Temple's bound with a proved gap for tropone in the Hubbard model

The molecule is C₇H₆O, with the SMILES O=C1C=CC=CC=C1. Its eight heavy atoms, numbered in that order, have one π orbital each, and the eight bonds are 1–2–…–8 and 2–8. The Hamiltonian is H = −t Σ hᵢⱼ + Σ εᵢnᵢ + U Σ nᵢ↑nᵢ↓, where hᵢⱼ = Σσ (c†ᵢσ cⱼσ + h.c.) hops along a bond. Here t = 1 and U = 0.5, so energies are in units of t. The site energy εᵢ is −1 on oxygen 1, and 0 elsewhere.

With eight π electrons and total spin 1, this finite lattice model has 2,352 multiplets, with energies E₀ ≤ E₁ ≤ …. We bound E₀ from both sides, using only products of the Hamiltonian with vectors.

Bounds are rounded outwards: lower ones (including Temple's ρ) down, and upper ones (the mean energies) up. Differences and percentages come from the printed numbers.

Temple's inequality says that a state with mean energy m and variance σ² gives E₀ ≥ m − σ²/(ρ − m), provided that m < ρ ≤ E₁. It follows from ⟨(H − E₀)(H − ρ)⟩ ≥ 0. A Ritz value for E₁ is an upper bound, so it can't serve as ρ. But the repulsion is positive, so no level Eⱼ falls as U grows, with the site energies held fixed, and at U = 0 all are known. The Hückel levels are −2.1987, −1.6180, −1.2470, −0.7135, 0.4450, 0.6180, 1.8019 and 1.9122. Listing their occupations from the lowest up, the free triplets begin:

level | occupations | energy
E₀ | 22211 | −10.3959
E₁ | 222101 | −10.2229
E₂ | 22121 | −9.8624
E₃ | 221201 | −9.6894
E₄ | 21221 | −9.4914
E₅ | 212201 | −9.3184
E₆ | 222011 | −9.0644

The free E₁ gives ρ = −10.223, but at U = 0.5 the best trial state has m = −9.501276, which is above it. So start from E₆ ≥ −9.065 and raise U in steps, with the start and the steps planned from the numerical low spectrum up to the final U. Eⱼ ≥ x means that at most j levels lie below x, so finding i of them in a window under x leaves at most j − i below the window, there and at all larger U. Residuals verify each value to 10⁻⁴ (0.02 s in all, without the planning).

U | known | eigenvalues found below that | conclusion
0.1 | E₆ ≥ −9.065 | −9.1244 | E₅ ≥ −9.125
0.15 | E₅ ≥ −9.125 | −9.1991 | E₄ ≥ −9.200
0.2 | E₄ ≥ −9.200 | −9.2866 | E₃ ≥ −9.287
0.25 | E₃ ≥ −9.287 | −9.3660 | E₂ ≥ −9.367
0.45 | E₂ ≥ −9.367 | −9.3833 | E₁ ≥ −9.384

So ρ = −9.384 is valid at U = 0.5, whereas such a chain from E₄ or E₅ is estimated to end near −9.75 or −9.66. The trial states are Lanczos vectors grown from the free ground triplet, which has Σ⟨nᵢ↑nᵢ↓⟩ = 0.383 + 0.158 + 2×0.227 + 2×0.217 + 2×0.216 = 1.861, and so m ≈ −10.3959 + 0.5×1.861. The tridiagonal matrix begins with −9.47, −4.42, −4.45, −2.53, −0.65 on its diagonal and 0.39, 1.81, 2.44, 3.90 beside it. Lehmann's bound is Temple's for the vector of the same Krylov space that makes it highest. Widths are shares of the 0.0355 that m gains in all.

Lanczos steps | m ≥ E₀ | σ² | ρ − m | Temple | width | Lehmann | width
0 | −9.4658 | 0.149 | 0.0818 | −11.29 | 5139% | −11.29 | 5139%
1 | −9.4951 | 0.0188 | 0.1111 | −9.67 | 493% | −9.65 | 436%
2 | −9.499 | 0.00578 | 0.115 | −9.550 | 144% | −9.537 | 107%
3 | −9.500 | 0.00279 | 0.116 | −9.525 | 70% | −9.515 | 42%
4 | −9.5009 | 0.00103 | 0.1169 | −9.5098 | 25% | −9.5064 | 15%
6 | −9.50118 | 0.000331 | 0.11718 | −9.5041 | 8.2% | −9.5026 | 4.0%
8 | −9.50126 | 0.000061 | 0.11726 | −9.50179 | 1.5% | −9.50157 | 0.87%
10 | −9.501276 | 0.0000078 | 0.117276 | −9.501343 | 0.19% | −9.501318 | 0.12%

Taking E₀ ≈ −9.501276, after one step the upper bound is off by 0.0062 and Temple's by 0.17. The inequality allows the admixed states to sit at ρ, 0.117 above E₀, while their typical excitation energy σ²/(m − E₀) is 0.0188/0.0062 ≈ 3.0. The numerical E₁ ≈ −9.294 in place of ρ would narrow Temple's last bracket by a factor of 1.77. Temple's last bound is −9.501343, and Lehmann's best gives −9.501318 ≤ E₀ ≤ −9.501276. This triplet is nondegenerate, with the next at least 0.117276 higher.